Sturmian bounds for HeH₈⁹⁺ as a centred square prism

Nucleus 1 (charge 2) is at (0,0,0); nuclei 2–5 (charge 1) are at height z = 3.6, 2.1 from the z axis, at azimuths 0°, 90°, 180° and 270°; nuclei 6–9 (charge 1) are at height z = −3.6, 2.1 from the z axis, at azimuths 0°, 90°, 180° and 270°. They are held fixed. An electron in ℝ³, at distances r₁, …, r₉ from them, has H = −½Δ − 2/r₁ − 1/r₂ − … − 1/r₉ in atomic units. We enclose its ground energy E.

Bounds are rounded outwards (lower ones down, upper ones up), and the ratios Mv/v up for E's lower bound and down for its upper one. Gaps and percentages of −E come from the printed bounds.

The point group D₄h makes the sites within {2–9} equivalent. The table gives the distances Rᵢⱼ, the potential of the other charges Zⱼ, and ⟨H⟩ (rounded up) in each nucleus's own 1s orbital. Distances, overlaps and matrices are shown rounded, but used unrounded.
site | to 1 | to 2–9 | Σ Zⱼ/Rᵢⱼ | 1s energy
1 | – | 4.17 (×8) | 1.92 | −3.91
2 | 4.17 | 2.97 (×2), 4.2, 7.2, 7.79 (×2), 8.34 | 1.91 | −2.39
Site 1 gives E ≤ −3.91, and merging all 10 units of charge gives E ≥ −50.

In the inner product of −½Δ + k²/2, k/rᵢ = Σₙ Pᵢₙ/n, where Pᵢₙ projects on the n² Sturmians of shell n about site i (hydrogen orbitals, all with exponent k). So H ≥ −k²/2 exactly when K = Σ ZᵢPᵢₙ/n is at most k (Birman–Schwinger). Past shell N, replacing 1/n by 1/(N+1) raises K and gives a lower bound on E, while replacing it by 0 gives an upper bound. As Σₙ Pᵢₙ = 1, either leaves a finite matrix.

For N = 1, K ≤ 5 + ½Σ ZᵢPᵢ₁, and that sum's nonzero eigenvalues are those of Mᵢⱼ = S(Rᵢⱼ)Zⱼ, with the overlap S(R) = (1+kR)e^(−kR). For a positive v, the top one lies between the least and greatest (Mv)ᵢ/vᵢ (Collatz–Wielandt). At k = 6.1, S(2.97) = 2.6×10⁻⁷ and the rest are under 0.0005. With v = 1 the greatest ratio is 2.001. So K ≤ 5 + 2.001/2 ≤ 6.1, and E ≥ −18.605.
For the upper bound, K ≥ Σ ZᵢPᵢ₁. At k = 1.97, S(2.97) = 0.020, S(4.17) = 0.0025, S(4.2) = 0.0024 and the rest are under 0.0005. With v = 1 on {1} alone the least ratio is 2.000. So K reaches 2.000 ≥ 1.97, and E ≤ −1.94045.

More shells, with k tuned, give these bounds in interval arithmetic. Only functions invariant under D₄h are needed, as the ground state is positive.
N | functions | tail 10/(N+1) | lower | upper | gap/(−E) | time
1 | 2 | 5 | −18.1 | −2.0 | 415% | 10 ms
2 | 6 | 10/3 | −10.9 | −2.0 | 229% | 10 ms
3 | 14 | 5/2 | −8.01 | −2.05 | 154% | 10 ms
4 | 26 | 2 | −6.49 | −2.26 | 109% | 10 ms
6 | 70 | 10/7 | −4.96 | −2.92 | 53% | 20 ms
8 | 146 | 10/9 | −4.34 | −3.50 | 22% | 40 ms
12 | 432 | 10/13 | −4.04 | −3.78 | 6.7% | 0.2 s
16 | 956 | 10/17 | −3.98 | −3.85 | 3.3% | 1.3 s
20 | 1790 | 10/21 | −3.948 | −3.882 | 1.7% | 5.5 s
From N = 12 to 20 the gap falls like N^−2.7. At N = 20 the printed upper bound still doesn't beat site 1's single orbital, −3.91. An uncertified Ritz calculation in 396 Gaussians gives −3.920.

A cut only misprices the weight beyond it. Here, uncertified, are the N = 20 trial state's weights ⟨Pᵢₙ⟩ in percent, the Gaussians' ⟨1/rᵢ⟩ = −∂E/∂Zᵢ, and the same derivative of the N = 2 lower bound.
site | n=1 | 2 | 3 | 4 | 5 | 6 | 7 | 8 | 9 | n>9 | ⟨1/rᵢ⟩ | at N=2
1 | 87.2 | 12.2 | 0.6 | <0.1 | <0.1 | <0.1 | <0.1 | <0.1 | <0.1 | <0.1 | 2.00 | 4.67
2 | <0.1 | <0.1 | 0.1 | 0.6 | 3.3 | 10.7 | 20.1 | 19.6 | 11.0 | 34.6 | 0.240 | 1.56
So ⟨−½Δ⟩ ≈ −3.920 + 2×2.00 + 8×0.240 ≈ 2.0. Cutting only some sites from 12 shells to 2 drops the lower bound from −4.038 to −10.89 for {2–9} (177% of −E) and −4.038 for {1} (the same to these digits).

Multiplying every length by t, at N = 12, with the nuclear repulsion U ≥ 9.547/t:
t | E | gap/(−E) | E + U at least
0.25 | [−9.675, −9.662] | 0.13% | 28.5
0.5 | [−5.887, −5.835] | 0.89% | 13.2
0.75 | [−4.63, −4.48] | 3.3% | 8.09
1 | [−4.04, −3.78] | 6.9% | 5.50
1.25 | [−3.73, −3.32] | 12% | 3.90
1.5 | [−3.57, −2.98] | 20% | 2.79
2 | [−3.44, −2.49] | 38% | 1.33